Band bottom of a rectangular array of dots and antidots with plane group p2gg

A particle in the infinite continuum has H = −∇²/(4π²) + V. The cell is spanned by perpendicular vectors of lengths 1 and 0.8. With centres in fractional coordinates, V = 3 in squares of side 0.3 (parallel to the axes) centred at (0.2, 0.2), (0.3, 0.7), (0.7, 0.3) and (0.8, 0.8); V = −3 in squares of side 0.14 (parallel to the axes) centred at (0, 1/2) and (1/2, 0); and V = 0 elsewhere. Bound its least energy E₀.

Bounds are rounded outwards (lower ones down, upper ones up), and each term in a sum's upper bound is rounded up. Percentage widths come from the printed numbers.

The squares fill f = 4×0.3²/0.8 ≈ 0.4500 and 2×0.14²/0.8 ≈ 0.04900 of the cell. So ⟨V⟩ ≈ 1.2030, its variance is σ² ≈ 3.044, and −3 ≤ E₀ ≤ 1.203. Wave vectors are listed in the reciprocal basis, so exp(2πi G·r) is periodic for integers G = (h, j), and |G|² = h² + 1.5625j². The ground state is periodic, and every wave but the constant has kinetic energy t = |G|² ≥ 1. Temple's bound fails, since 1 − 3 doesn't exceed ⟨V⟩. Capping all those t at 1 lowers H to 1 + V minus the projector on the constant. So E is a lower bound if 1 + V − E is positive, with harmonic mean at least 1. At E = −2.065 that mean is 1/(0.45/6.065 + 0.049/0.065 + 0.501/3.065) ≈ 1.0086.

The Fourier coefficients are V(G) = Σ V f F S, where F is the product of sin x/x at x = π × side × each Cartesian component of G, and S is the mean of exp(−2πi G·r) over the centres. Let w sum |V(G)|² over a set of equivalent G, so that by Parseval the w total σ². Among the first shells, it vanishes for (1, 0), (0, 1) and (3, 0). Off the constant, H ≥ t − 3, so by the Schur complement any E below −2 with Σ w/(t − 3 − E) ≤ ⟨V⟩ − E is a lower bound. Try E = −2.001, with F and w calculated from unrounded values:

G | count | t | F | S | w | w/(t − 0.999) ≤
(1, 1) | 4 | 2.5625 | 0.673, 0.920 | 0.095, −1 | 0.1972 | 0.1262
(2, 0) | 2 | 4 | 0.505, 0.876 | −0.809, 1 | 0.92431 | 0.3081
(2, 1) | 4 | 5.5625 | 0.396, 0.832 | −0.559, 0 | 0.3567 | 0.0782
(0, 2) | 2 | 6.25 | 0.300, 0.810 | −0.809, 1 | 0.3994 | 0.0761
(1, 2) | 4 | 7.25 | 0.258, 0.784 | −0.559, 0 | 0.151 | 0.0242

The remaining 1.015, or 33% of σ², has t ≥ 10.25 and adds at most 0.1098. The total, 0.7226, is under ⟨V⟩ − E ≥ 3.2039, so E₀ ≥ −2.001, which beats −2.065.

Now keep all waves below t = Λ, and write [g] for a function's matrix in them. Schur's bound subtracts ([V²] − [V]²)/(Λ − 3 − E) from [V]. Capping the kinetic energy at Λ replaces [V] by [1/(Λ + V − E)]⁻¹ − Λ + E, since a positive g is at least [1/g]⁻¹. Either way, E is a lower bound if t plus that matrix has no eigenvalue below E.

waves | Λ | Ritz (upper) | Schur | capped | width/(⟨V⟩ − E₀) | time
1 | 1 | 1.21 | −2.77 | −2.07 | 558% | 5 ms
9 | 4 | 1.08 | −0.83 | −0.04 | 191% | 6 ms
23 | 10.25 | 0.71 | 0.42 | 0.50 | 36% | 7 ms
71 | 29 | 0.623 | 0.593 | 0.596 | 4.6% | 16 ms
199 | 80.6 | 0.6171 | 0.6107 | 0.6109 | 1.1% | 69 ms
603 | 239 | 0.6155 | 0.6142 | 0.6142 | 0.22% | 0.8 s

So 0.6142 ≤ E₀ ≤ 0.6155. The table's percentages take ⟨V⟩ − E₀ as 0.5875. From 71 waves on, the width falls about as Λ^−1.4. The Ritz state has kinetic energy 0.68, and 20% and 22% of its weight in the two sets of squares, which fill 45% and 4.9%.

Second-order perturbation theory has Σw/t ≈ 0.0770 + 0.2311 + 0.0641 + 0.0639 + 0.0208, plus at most 0.0991. Its energy, in [0.647, 0.747], is provably too high.

At other strengths:

V scaled by | ⟨V⟩ | capped, one wave | E₀ from 199 waves
−1 | −1.203 | −2.530 | [−1.6168, −1.6133]
0.25 | 0.301 | 0.029 | [0.2687, 0.2691]
1 | 1.203 | −2.065 | [0.6109, 0.6171]
4 | 4.812 | −11.053 | [−3.50, −3.37]